Conditions for an energy difference from 2-RDM bounds: 8 electrons in 7 orbitals of 1,2-dioxetane with its C2–H7 and C2–H8 bonds stretched to 2.25 Å

1,2-dioxetane (C₂H₄O₂, SMILES C1COO1, with its heavy atoms numbered from the left), with its C2–H7 and C2–H8 bonds stretched from 1.09 to 2.25 Å. Bond lengths in Å: C1–C2 1.52. We keep 8 electrons in 7 localized RHF/6-31G orbitals, and freeze the other 24. Filled in the mean field: 1 = σ(C1–C2), 2 = σ′(H7–C2–H8), 3 = σ(H7–C2–H8), 4 = p(O3). Empty: 5 = σ*(C1–C2), 6 = σ*′(H7–C2–H8), 7 = σ*(H7–C2–H8).

H = Σ h_pq E_pq + ½ Σ (pq|rs)(E_pq E_rs − δ_qr E_ps), where E_pq = a_p†a_q + b_p†b_q, and a and b annihilate up and down electrons. Our bounds are for this finite model, defined by these rounded integrals, with h_pq = h_qp, (pq|rs) = (qp|rs) = (rs|pq) and all others zero. Repulsion integrals under 15 were replaced by their mean field. All energies are in millihartree.
h11 = −3381, h22 = −2237, h33 = −2925, h44 = −2907, h55 = −2445, h66 = −2665, h77 = −2195, h13 = −200, h15 = 322, h17 = −110, h24 = −162, h26 = 510, h35 = 93, h37 = 472, h46 = 48, h57 = 26
(11|11) = 687, (11|22) = 269, (11|33) = 370, (11|44) = 302, (11|55) = 624, (11|66) = 418, (11|77) = 271, (22|22) = 331, (22|33) = 333, (22|44) = 216, (22|55) = 264, (22|66) = 329, (22|77) = 342, (33|33) = 493, (33|44) = 267, (33|55) = 380, (33|66) = 426, (33|77) = 367, (44|44) = 747, (44|55) = 300, (44|66) = 329, (44|77) = 222, (55|55) = 613, (55|66) = 416, (55|77) = 273, (66|66) = 461, (66|77) = 343, (77|77) = 377
(13|13) = 19, (15|15) = 155, (16|16) = 26, (23|23) = 76, (26|26) = 91, (27|27) = 120, (35|35) = 25, (36|36) = 52, (37|37) = 104, (46|46) = 45, (56|56) = 24, (67|67) = 77
(11|13) = 51, (11|17) = 51, (11|24) = 28, (11|26) = −114, (11|35) = −46, (11|37) = −90, (11|46) = −29, (22|15) = −43, (22|46) = −29, (33|15) = −93, (33|24) = 19, (33|26) = −82, (33|37) = −125, (33|46) = −38, (33|57) = −26, (44|15) = −35, (44|17) = 20, (44|26) = −66, (44|37) = −48, (44|46) = 122, (55|13) = 40, (55|17) = 48, (55|24) = 28, (55|26) = −115, (55|35) = −35, (55|37) = −102, (55|46) = −28, (66|13) = 23, (66|15) = −94, (66|24) = 23, (66|26) = −95, (66|37) = −88, (66|46) = −31, (66|57) = −16, (77|15) = −50, (77|46) = −29, (77|57) = −16
(12|27) = −19, (13|26) = −19, (13|35) = −20, (15|26) = 39, (15|37) = 42, (15|46) = 15, (15|57) = 23, (16|23) = −24, (16|27) = −15, (16|36) = 16, (16|56) = −23, (16|67) = −20, (17|26) = −21, (17|37) = −20, (23|27) = 70, (23|36) = −16, (23|47) = −15, (23|56) = 15, (23|67) = 71, (24|26) = −22, (24|37) = −18, (26|37) = 80, (27|36) = 36, (27|47) = −17, (27|67) = 80, (36|56) = −18, (47|67) = −16

Let Δ be the energy of the lowest doublet with 7 electrons less that of the lowest singlet with 8, which is an ionization energy within these orbitals. The difference of two lower bounds only estimates Δ. A rigorous window takes each lower bound against the other state's upper bound, so its width is the sum of the two gaps. Which conditions narrow it? The variational 2-RDM (two-electron reduced density matrix) lower bound, or bootstrap, is a semidefinite program. Its unknowns are the one- and two-body moments (expectation values), and it minimizes ⟨H⟩ under conditions that the true state meets. The moments that it finds, the minimizer, need not be those of any state. They can be taken real, and averaged over spin rotations and the changes of orbitals' signs that leave H unchanged. For an open shell, averaging over rotations makes the program smaller but the bound weaker. We start with the sum rules ⟨N⟩ = 8, ⟨E_pq N⟩ = 8⟨E_pq⟩ and ⟨S²⟩ = 0 for the singlet, or ⟨N⟩ = 7, ⟨E_pq N⟩ = 7⟨E_pq⟩ and ⟨S²⟩ = ¾ for the doublet, and with ⟨O†O⟩ ≥ 0 for every O that removes two electrons (the P condition), adds two (Q) or moves one (G). At each step we try further conditions, going on to larger ones, up to a limit, if none gains much. We shortlist them by their results, and from that list keep for both states the cheapest that narrows the window at least three quarters as much as the best. Where a cost differs between the states we give the larger.

For orbital 1, say, α1 = a1†a1, β1 = b1†b1, α1′ = 1 − α1, n1 = E11, m1 = 2 − n1, S1 is its spin, and s1 and d1 project on single and double occupation. Numbers are computed in floating point unless they are called proved. Proved bounds are rounded outwards. Unproved energies and gains can be off by 1 in their last digit, as we round them so that they add up. Working uses the printed numbers, an expectation value given without working uses the unrounded moments, and a 0 may be a small number rounded.

The upper bounds come from trial states. Their main configurations are given as the number of electrons in each orbital, with their weights rounded down.
With 8 electrons, the lowest singlet eigenvector is at −13948.769, with 2222000 73.6%, 2022002 12.9%, 2112011 7.4%, 2202002 0.78%, 2121002 0.74%, 2022020 0.73%.
With 7 electrons, the lowest doublet eigenvector is at −13568.090, with 2122000 75.9%, 2221000 7.3%, 2112001 5.0%, 2102002 2.4%, 2121010 1.6%, 2012011 0.95%.
They put Δ at 380.679.

Step 1. P, Q and G leave gaps of 11.939 and 21.093. So the difference of the two lower bounds has an error of −9.154, and the window on Δ has width 33.032.

We look at the singlet. We show a few of the moments, rounded, in units of 10⁻⁴. We mostly pick ones that differ a lot from the trial state's, or that a test below depends on.
moment | meaning | trial state | minimizer
d6 | σ*′(H7–C2–H8) doubly occupied | 234 | 395
m1m3 | holes in σ(C1–C2) times holes in σ(H7–C2–H8) | 58 | 355
m1n5 | holes in σ(C1–C2) times electrons in σ*(C1–C2) | 305 | 485
m1n6 | holes in σ(C1–C2) times electrons in σ*′(H7–C2–H8) | 119 | 439
m3n5 | holes in σ(H7–C2–H8) times electrons in σ*(C1–C2) | 43 | 302
E51² | a pair from σ(C1–C2) to σ*(C1–C2) | −1650 | −2002
E73² | a pair from σ(H7–C2–H8) to σ*(H7–C2–H8) | −1668 | −2027
Against the trial state, the minimizer changes the terms of H that move no electrons by +15.29. Among the others, it saves most on moving a pair from σ(C1–C2) to σ*(C1–C2) (−5.45), then a pair from σ(H7–C2–H8) to σ*(H7–C2–H8) (−3.73), then a pair from σ′(H7–C2–H8) to σ*′(H7–C2–H8) (−2.84).
With K = n5 + n6 + n7 electrons excited, ⟨K(K − 1)⟩/⟨K⟩ would be 1 for double excitations alone. It is 1.16 in the trial state and 1.45 in the minimizer, whose excitations come in larger bunches.

To find the numbered tests, we scan thousands of simple inequalities at the minimizer, and pick a few that it breaks, favouring short ones with a large estimated gain. For contrast, we sometimes add one that it meets.

(1) X = α5 + β6 − α1′ takes integer values, so X(X − 1) ≥ 0.
⟨½X(X − 1)⟩ = ⟨α1′ − α1′α5 − α1′β6 + α5β6⟩ = 165 − 126 − 112 + 54 = −19, which is impossible. The trial state gives 20.5. Mixing in 19/39.5 ≈ 48% of the trial state would repair it, so alone it can close at most that much of the gap.

We look at the doublet.
moment | meaning | trial state | minimizer
m1n5 | holes in σ(C1–C2) times electrons in σ*(C1–C2) | 320 | 512
m1n6 | holes in σ(C1–C2) times electrons in σ*′(H7–C2–H8) | 73 | 331
S2·S7 | spin correlation of σ′(H7–C2–H8) and σ*(H7–C2–H8) | −173 | 13
S3·S7 | spin correlation of σ(H7–C2–H8) and σ*(H7–C2–H8) | 99 | −79
E62E73 | electrons from σ′(H7–C2–H8) to σ*′(H7–C2–H8) and from σ(H7–C2–H8) to σ*(H7–C2–H8) | −969 | −1849
Against the trial state, the minimizer changes the terms of H that move no electrons by +30.10. Among the others, it saves most on moving two electrons from σ′(H7–C2–H8) and σ(H7–C2–H8) to σ*′(H7–C2–H8) and σ*(H7–C2–H8) (−14.72), then an electron from p(O3) to σ*′(H7–C2–H8) (−8.22), then a pair from σ(H7–C2–H8) to σ*(H7–C2–H8) (−7.03).

Erdahl's T1 condition is ⟨O†O + OO†⟩ ≥ 0 for any sum O of products of three annihilators. The three-body terms cancel.
(2) This tests the amplitude for moving an electron from σ(C1–C2) to σ(H7–C2–H8) with the T1 operators u = a1a5a6 and v = a3a5a6, writing (u,v) for ⟨u†v + vu†⟩.
(u,u) = ⟨α1α5α6 + α1′α5′α6′⟩ = ⟨α1′ − α1′α5 − α1′α6 + α5α6⟩ = 222 − 146 − 84 + 64 = 56
(v,v) = ⟨α3α5α6 + α3′α5′α6′⟩ = ⟨α3′ − α3′α5 − α3′α6 + α5α6⟩ = 849 − 66 − 223 + 64 = 624
(u,v) = ⟨−a3†a1 + a3†a1α5 + a3†a1α6⟩ = −229 + (−1) + (−8) = −238
For O = 3u + v, (O,O) = 9(56) + 624 + 6(−238) = −300, which is impossible. The trial state gives 48.

T2 is like T1, but for products of a creator followed by two annihilators. T2′ extends T2 by letting each of its two squares add its own single annihilators, on any of the same orbitals, to O. Braces limit O to some orbitals. Three sets in braces give the orbitals for each of O's three factors. Doublet or quartet limits O to that spin. We can ask that a few orbitals have a positive reduced density matrix, with only the electron numbers and spins that the other orbitals can complete. Its higher moments are new unknowns, shared with any other condition on those orbitals.
A condition's cost is its number of Lagrange multipliers: one for an equation or inequality, and r(r + 1)/2 for each spin block with r rows, which makes 3724 for P, Q and G. Its gain is the rise in the bound when we add it and solve again.
To search for good orbitals for a type of condition, we estimate the gains of many choices for one state, solve with up to three of the most promising, and list the best for that state. Other candidates may just take the orbitals of a numbered test. In all we solve with 25 conditions, and list 12.
condition | cost | singlet's gain | doublet's gain | error | width
(1) alone | 1 | 0.081 | 0.000 | −9.235 | 32.951
(2) alone | 1 | 0.271 | 0.336 | −9.089 | 32.425
density matrix of {5,7} | 15 | 0.042 | 0.000 | −9.196 | 32.990
quartet T2 on {1,3,5} | 45 | 0.389 | 0.651 | −8.892 | 31.992
(1) for every choice of orbitals | 105 | 0.081 | 0.000 | −9.235 | 32.951
T2 on {3,7}†{2,4,6}{2,4,6} | 192 | 0.000 | 0.580 | −8.574 | 32.452
T1 on {3,7}{2,4,6}{2,4,6} | 192 | 0.161 | 2.372 | −6.943 | 30.499
T1 on {1,3,5,6} | 220 | 1.133 | 0.941 | −9.346 | 30.958
T1 on {2,3,6,7} | 220 | 0.273 | 2.089 | −7.338 | 30.670
quartet T2 on {3,6,7}†{2,4,6,7}{3,4,6,7} | 465 | 0.472 | 1.163 | −8.463 | 31.397
T2′ on {1,3,5} | 606 | 1.037 | 1.270 | −8.921 | 30.725
T1 on {2,3,4}{3,6,7}{2,3,6,7} | 616 | 0.590 | 5.291 | −4.453 | 27.151
We keep T1 on {2,3,4}{3,6,7}{2,3,6,7}, and the gaps become 11.349 and 15.802.

Step 2. The doublet has the larger gap.
moment | meaning | trial state | minimizer
d5 | σ*(C1–C2) doubly occupied | 63 | 112
n6n7 | electrons in σ*′(H7–C2–H8) times electrons in σ*(H7–C2–H8) | 256 | 717
S2·S5 | spin correlation of σ′(H7–C2–H8) and σ*(C1–C2) | 1 | 47
S3·S7 | spin correlation of σ(H7–C2–H8) and σ*(H7–C2–H8) | 99 | 17
E62E73 | electrons from σ′(H7–C2–H8) to σ*′(H7–C2–H8) and from σ(H7–C2–H8) to σ*(H7–C2–H8) | −969 | −1334

The negative eigenvalues of the whole T1 matrix, over spin orbitals, add up to −3463 in those units, with most weight on products of the orbitals 156 (9%), 135 (9%), 346 (5%) and 157 (4%). Those of T2 add up to −15461, led by 6†36 (2%), 7†36 (2%), 4†15 (2%) and 2†15 (2%).

(3) W = 2 S1·S5 − S2·S5 vanishes unless σ*(C1–C2) has an unpaired electron. If only orbital 1 has one too, W ≥ −3/2, and if only 2 has, W ≥ −¼. If both have, W is ¼ in the quartet and −¼ ± ½√7 in the doublets. So, rounding down, W ≥ −(13/8) s5.
⟨(13/8) s5 + 2 S1·S5 − S2·S5⟩ = (13/8)(63) + 2(−57) − 47 ≈ −59, which is impossible. The trial state gives 10.9.

(4) X = α1′ + β5 − α5 takes integer values, so X(X − 1) ≥ 0.
⟨½X(X − 1)⟩ = ⟨α5 − α1′α5 + α1′β5 − α5β5⟩ = 144 − 143 + 105 − 112 = −6, which is impossible. The trial state gives 1.

We solve with 34 conditions, and list 11. From a long list like this one we also drop some at random, but never the best of all for that state.
condition | cost | singlet's gain | doublet's gain | error | width
density matrix of {1,5} | 15 | 0.000 | 0.083 | −4.370 | 27.068
(4) for every choice of orbitals | 42 | 0.026 | 0.074 | −4.405 | 27.051
density matrix of {1,3,5} | 105 | 1.670 | 1.214 | −4.909 | 24.267
density matrix of {1,2,5} | 105 | 0.024 | 0.193 | −4.284 | 26.934
T1 on {1,5}{1,3,6,7}{3,5,6,7} | 573 | 2.739 | 2.140 | −5.052 | 22.272
T1 on {2,3,5}{5,6,7}{1,2,5,7} | 1299 | 4.006 | 2.402 | −6.057 | 20.743
T2′ on {1,3,5}†{1,3,7}{3,5,7} | 1446 | 3.400 | 1.870 | −5.983 | 21.881
T1 on {2,5,6,7}{1,2,3,6,7}{1,3,5,6,7} | 2556 | 6.147 | 4.452 | −6.148 | 16.552
T1 on {1,2,3,5,6,7} | 2695 | 6.243 | 4.593 | −6.103 | 16.315
quartet T2 on {1,2,3,6,7}†{1,3,5,6,7}{2,3,5,6,7} | 2850 | 5.643 | 1.418 | −8.678 | 20.090
T2′ on {1,3,5,7} | 2928 | 4.299 | 2.589 | −6.163 | 20.263
We keep T1 on {2,5,6,7}{1,2,3,6,7}{1,3,5,6,7}, and the gaps become 5.202 and 11.350. The window is narrower, but the two errors cancel less well than before.

Step 3. The doublet has the larger gap.
moment | meaning | trial state | minimizer
m1n5 | holes in σ(C1–C2) times electrons in σ*(C1–C2) | 320 | 394
m1n6 | holes in σ(C1–C2) times electrons in σ*′(H7–C2–H8) | 73 | 317
m4n5 | holes in p(O3) times electrons in σ*(C1–C2) | 26 | 198
n6n7 | electrons in σ*′(H7–C2–H8) times electrons in σ*(H7–C2–H8) | 256 | 600
E62E73 | electrons from σ′(H7–C2–H8) to σ*′(H7–C2–H8) and from σ(H7–C2–H8) to σ*(H7–C2–H8) | −969 | −1236

(5) X = α1′ + β4′ − α5 takes integer values, so X(X − 1) ≥ 0.
⟨½X(X − 1)⟩ = ⟨α5 + α1′β4′ − α1′α5 − β4′α5⟩ = 119 + 29 − 118 − 53 = −23, which is impossible. The trial state gives 6.7.

We solve with 15 conditions, and list 8.
condition | cost | singlet's gain | doublet's gain | error | width
(5) for every choice of orbitals | 105 | 0.000 | 0.151 | −5.997 | 16.401
T2 on {1,3,5}†{1,5,7}{3,5,7} | 1074 | 0.473 | 0.439 | −6.182 | 15.640
quartet T2 on {1,3,5,6,7} | 1275 | 0.625 | 0.602 | −6.171 | 15.325
density matrices of {1,3,5,6} and {1,3,5,7} | 1886 | 1.344 | 1.759 | −5.733 | 13.449
T2′ on {1,3,5,7} | 2928 | 0.583 | 0.586 | −6.145 | 15.383
T1 on {5,6,7}{3,4,5,6,7}{1,2,3,4,6,7} | 3646 | 0.308 | 1.219 | −5.237 | 15.025
all of T1 | 6958 | 2.129 | 4.597 | −3.680 | 9.826
quartet T2 on {1,2,3,4,6,7}†{1,3,4,5,6,7}{2,3,4,5,6,7} | 8001 | 2.121 | 2.215 | −6.054 | 12.216
We keep all of T1, and the gaps become 3.073 and 6.753.

Step 4. The doublet has the larger gap.
moment | meaning | trial state | minimizer
m1n6 | holes in σ(C1–C2) times electrons in σ*′(H7–C2–H8) | 73 | 241
n6n7 | electrons in σ*′(H7–C2–H8) times electrons in σ*(H7–C2–H8) | 256 | 451
S2·S7 | spin correlation of σ′(H7–C2–H8) and σ*(H7–C2–H8) | −173 | −115
E64 | an electron from p(O3) to σ*′(H7–C2–H8) | −1695 | −1752
E62E73 | electrons from σ′(H7–C2–H8) to σ*′(H7–C2–H8) and from σ(H7–C2–H8) to σ*(H7–C2–H8) | −969 | −1175

(6) The spin of σ′(H7–C2–H8) can couple to σ*(C1–C2) only while that holds one electron, and S2·S5 is −¾ in a singlet and ¼ in a triplet. So S2·S5 ≤ ¼ s5.
⟨¼ s5 − S2·S5⟩ = ¼(70) − 8 = 9.5, so it holds. The trial state gives 16.9.

We solve with 9 conditions, and list 4.
condition | cost | singlet's gain | doublet's gain | error | width
density matrix of {1,3,5,7} | 943 | 0.516 | 0.577 | −3.619 | 8.733
quartet T2 on {1,3,5,6,7} | 1275 | 0.218 | 0.251 | −3.647 | 9.357
density matrices of {1,3,5,7} and {1,5,6,7} | 1886 | 0.607 | 0.872 | −3.415 | 8.347
T2′ on {1,3,5,7} | 2928 | 0.183 | 0.234 | −3.629 | 9.409
We keep the density matrices of {1,3,5,7} and {1,5,6,7}, and the gaps become 2.466 and 5.881.

In one more step we find no promising test that differs much from the earlier ones. We solve with 11 conditions, but the one that we would keep narrows the window by only 3%. We stop without it.

For comparison, P, Q and G would leave 3.073 and 6.753 with all of T1 at a cost of 6958, or 0.410 and 1.758 with all of T2′ at a cost of 74781.

For the member of the multiplet with Sz = S, which S₊ annihilates, instead of the average over rotations, P, Q and G alone would cost 10675 and leave an energy gap of 13.601 for the doublet.

For the conditions that we kept, the Lagrange multipliers write H as a constant plus terms with nonnegative expectation values (a sum-of-squares certificate, too long to print). Rounding them and the trial states, checking in exact arithmetic and rounding the result outwards proves −13951.236 ≤ E(singlet) ≤ −13948.769 and −13573.972 ≤ E(doublet) ≤ −13568.090.
So 374.797 ≤ Δ ≤ 383.146.